Is there a gap in a qubit chain with the move 0010 ↔ 1001?

Each site of an infinite chain has the states |0⟩, |1⟩, and H = Σhᵢ, where hᵢ acts on 4 consecutive sites as P₁ + P₂, with orthogonal projectors on
P₁: 2|0010⟩ − |1001⟩
P₂: |1000⟩
Bound Δ, the infimum of the positive spectrum over all finite defects and domain walls between zero-energy states.

All bounds are rounded outwards (lower ones down, upper ones up).

Up to period 3, the repeating patterns on which no term acts are 0, 1, 01 and 011.

Upper bounds. H maps a finite defect in such patterns only to other shapes and positions of it, and any positive level among these is at least Δ. A search of hundreds of defects for low levels gave these examples:
- …111 01100 111…, …111 010010 111…, …111 000100 111… and …111 0000010 111… form a closed class, which stays in place. On it 5H = [[1,−2,0,0], [−2,5,−2,0], [0,−2,10,−2], [0,0,−2,9]]. Here the lowest level is at most 0.02108, a root of 25x³ − 100x² + 97x − 2.
- …111 011100 111…, …111 0110010 111…, …111 0100100 111…, …111 0001000 111… and …111 01000010 111… form a closed class, which stays in place. On it 5H = [[1,−2,0,0,0], [−2,5,−2,0,0], [0,−2,6,−2,−2], [0,0,−2,14,0], [0,0,−2,0,9]]. Here the lowest level is at most 0.009018.
- …111 01111100 111… belongs to a closed class of 7 shapes, which stays in place. Here the lowest level is at most 0.008297.

On 5 sites, h₁+h₂ splits the strings on which it acts into connected classes:
00010 01001 (and 1 more with this spectrum): [[4,−2], [−2,1]]/5, eigenvalues 0, 1
00100 10010 11001: [[4,−2,0], [−2,5,−2], [0,−2,1]]/5, eigenvalues 0, 3/5, 7/5
01000 (and 3 more with this spectrum): 1

On 7 sites, h₁+h₂+h₃+h₄ has these lowest classes:
0000100 0010010 0011001 1001010 1100110: [[4,−2,0,0,0], [−2,9,−2,−2,0], [0,−2,1,0,0], [0,−2,0,5,−2], [0,0,0,−2,1]]/5, characteristic polynomial x(625x⁴ − 2500x³ + 3050x² − 1260x + 101), eigenvalues 0, 0.104, 0.670, 1.08, 2.15
0001000 0100100 0110010 0111001: [[9,−2,0,0], [−2,5,−2,0], [0,−2,5,−2], [0,0,−2,1]]/5, characteristic polynomial 125x⁴ − 500x³ + 610x² − 220x + 1, eigenvalues 0.00460, 0.641, 1.36, 2.00
0010000 1001000 1100100 1110010 1111001: [[9,−2,0,0,0], [−2,10,−2,0,0], [0,−2,5,−2,0], [0,0,−2,5,−2], [0,0,0,−2,1]]/5, characteristic polynomial 625x⁵ − 3750x⁴ + 7950x³ − 7000x² + 2121x − 10, eigenvalues 0.00479, 0.645, 1.33, 1.62, …
0010001 1000010 1001001 1100101 1110011: [[9,0,−2,0,0], [0,9,−2,0,0], [−2,−2,6,−2,0], [0,0,−2,5,−2], [0,0,0,−2,1]]/5, characteristic polynomial (5x − 9)(125x⁴ − 525x³ + 665x² − 251x + 2), eigenvalues 0.00814, 0.674, 1.34, 9/5, …
1000100 1010010 1011001: [[9,−2,0], [−2,5,−2], [0,−2,1]]/5, characteristic polynomial (x − 1)(25x² − 50x + 1), eigenvalues (5 − 2√6)/5, 1, (5 + 2√6)/5

Lower bounds. Let εₘ be the least nonzero level of m consecutive terms with open ends. Terms more than 3 apart commute, so their products are ≥ 0, and ‖h‖ ≤ 1. Squaring the block and adding its translates, as Knabe did, then gives Δ ≥ (mεₘ − 3²)/(m − 3), which no length below makes positive. A semidefinite program also looks for a γ for which H² − γH splits into positive m-term pieces and positive distant products, so Δ ≥ γ.
m | largest matrix | εₘ ≥ | in the class of | unknowns in the program | γ | seconds
4 | 5 | 0.00460 | 0001000 | 35 | fails (≈ −0.69) | 0.03
5 | 7 | 0.00251 | 00001000 | 106 | fails (≈ −0.62) | 0.07
6 | 12 | 0.00251 | 000001000 | 295 | fails (≈ −0.32) | 0.2
7 | 16 | 0.000820 | 0000001000 | 783 | fails (≈ −0.059) | 0.4
8 | 24 | 0.000820 | 00000001000 | 2018 | fails (≈ −0.026) | 3
9 | 30 | 0.000216 | 000000001000 | 5103 | fails (≈ −0.0070) | 32

So Δ ≤ 0.008297, and none of these lower bounds is positive.